Quantum bond vibrations in a C₂₄H₁₄ skeleton with six six-membered rings

In a Su–Schrieffer–Heeger model without Coulomb terms, 24 π electrons in all, each of spin ½, move on 24 carbon atoms, bonded along 1–2–3–4–5–6–7–8–9–10–11–12–13–14–1, 3–12, 4–24–23–22–6, 5–10, 7–21–20–19–18–8, 9–17–16–15–11. The one-electron matrix h has −t on each of the 29 bonds, and each t is the coordinate of its own untruncated oscillator, with the potential (t − 1)²/κ and the quantum ω. In units of an unstrained bond's hopping, κ = 0.6 and ω = 0.05. Enclose the ground energy E, counted from the free oscillators' zero-point energy.

Bounds are rounded outwards (lower ones down, upper ones up), and both terms of a bond's energy are rounded so as to lower it. The tables' gaps come from the printed numbers.

At t = 1, det(x + h) = (x − 1)(x + 1)(x² − 2)²(x³ + 2x² − x − 1)(x³ − 2x² − x + 1)(x⁶ − 2x⁵ − 7x⁴ + 11x³ + 14x² − 12x − 10)(x⁶ + 2x⁵ − 7x⁴ − 11x³ + 14x² + 12x − 10). The occupied Hückel levels are −2.634, −2.247, −2.029, −1.860, −1.414, −1.414, −1.331, −1.123, −1.000, −0.802, −0.673, −0.555, which give −34.164. A Lewis structure that doubles 1–14, 2–3, 4–24, 5–6, 7–21, 8–18, 9–17, 10–11, 12–13, 15–16, 19–20, 22–23, at t = 1.6, gives E ≤ −12·2.6 = −31.2.

At any geometry the electrons' energy is at least −tr|X|, with X = h − μ, and tr|X| ≤ tr(A + XA⁻¹X)/2 for every matrix A > 0. That is quadratic in the t's, so H lies above a set of softened harmonic oscillators. For μ = 0 and a diagonal A, each atom adds −A/2. A bond gains −ct², with c the mean of 1/A on its two atoms, and its ground energy is −c/(1 − κc) + (ω/2)(√(1 − κc) − 1).
A = 2.2, as in McClelland's bound, gives E ≥ −24·1.1 − 29(0.625 + 0.0037) = −44.6323. Better, take A = 2 on the 14 atoms with two bonds and 2.4 on the ten atoms with three bonds:
ten bonds of type 2–2: c = 1/2, 1 − κc = 7/10, energy −0.7143 − 0.0041
eight bonds of type 2–3: c = 11/24, 1 − κc = 29/40, energy −0.6322 − 0.0038
eleven bonds of type 3–3: c = 5/12, 1 − κc = 3/4, energy −0.5556 − 0.0034
So E ≥ −(14·2 + 10·2.4)/2 − 10·0.7184 − 8·0.636 − 11·0.559 = −44.421.

From above, relaxing the bonds to t = 1 + κp, with p the bond order, moves the levels to −3.49, −3.02, −2.76, −2.58, −1.92, −1.88, −1.83, −1.54, −1.35, −1.14, −0.95, −0.80, at an elastic cost of 6.184. From the unrounded levels, that determinant gives E ≤ −40.333, and mixing in states with one phonon and one electron–hole pair gives E ≤ −40.375 (60 ms). The unrounded levels' HOMO–LUMO gap goes from 1.110 to 1.602. The tables give upper minus lower bound relative to the upper bound's gain over Hückel, here 6.211. The choice A = |X|, with μ at the Fermi level, makes the inequality exact at one geometry. At the relaxed one its diagonal is 1.85, 1.81, 2.10, 2.10, 2.08, 2.10, 2.10, 2.10, 2.10, 2.08, 2.10, 2.10, 1.81, 1.85, 1.79, 1.87, 1.79, 1.81, 1.85, 1.85, 1.81, 1.79, 1.87, 1.79. The first two rows are worked above, and each later bound is a separate certificate with a full matrix A.
A | E ≥ | gap
a number | −44.6323 | 69%
by number of bonds | −44.421 | 65%
|X| with every t ≈ 1.35 | −40.539 | 2.6%
|X| at the relaxed geometry | −40.487 | 1.8%
optimized (10 ms) | −40.486 | 1.8%

At the relaxed geometry the comparison potential touches the true one and is convex, so for classical nuclei that geometry is the global minimum (to 10⁻⁶ in energy). The optimized A leaves frequencies of 0.72 to 0.87 times ω. Against the determinant it loses 0.153, 0.38% of that in the potential's minimum and 99.62% in zero-point energy, while the phonon admixture gains 0.042. Uncertified:
bonds | Hückel p | relaxed t | mean t in the lower bound
1–2, 13–14, 18–19, 20–21 | 0.69 | 1.42 | 1.42
1–14, 19–20 | 0.64 | 1.38 | 1.38
2–3, 7–21, 8–18, 12–13 | 0.60 | 1.36 | 1.36
3–4, 6–7, 8–9, 11–12 | 0.43 | 1.24 | 1.24
3–12, 7–8 | 0.56 | 1.35 | 1.35
4–5, 5–6, 9–10, 10–11 | 0.55 | 1.34 | 1.34
4–24, 6–22, 9–17, 11–15 | 0.61 | 1.37 | 1.37
5–10 | 0.48 | 1.27 | 1.27
15–16, 16–17, 22–23, 23–24 | 0.67 | 1.40 | 1.40

one change | range of relaxed t | E ≥, relaxed A | E ≥, optimized A | E ≤ | gap
ω = 0.03 | as above | −40.426 | −40.425 | −40.358 | 1.1%
ω = 0.3 | as above | −41.247 | −41.227 | −40.551 | 11%
ω = 0.5 | as above | −41.855 | −41.802 | −40.667 | 17%
ω = 1 | as above | −43.375 | −43.184 | −40.898 | 34%
κ = 0.1 | 1.04 to 1.07 | −35.221 | −35.221 | −35.199 | 2.1%
κ = 0.2 | 1.08 to 1.14 | −36.276 | −36.276 | −36.234 | 2.0%
κ = 0.3 | 1.12 to 1.21 | −37.330 | −37.329 | −37.269 | 1.9%
κ = 1.2 | 1.43 to 1.84 | −46.793 | −46.792 | −46.596 | 1.6%
κ = 1.5 | 1.52 to 2.06 | −49.947 | −49.945 | −49.714 | 1.5%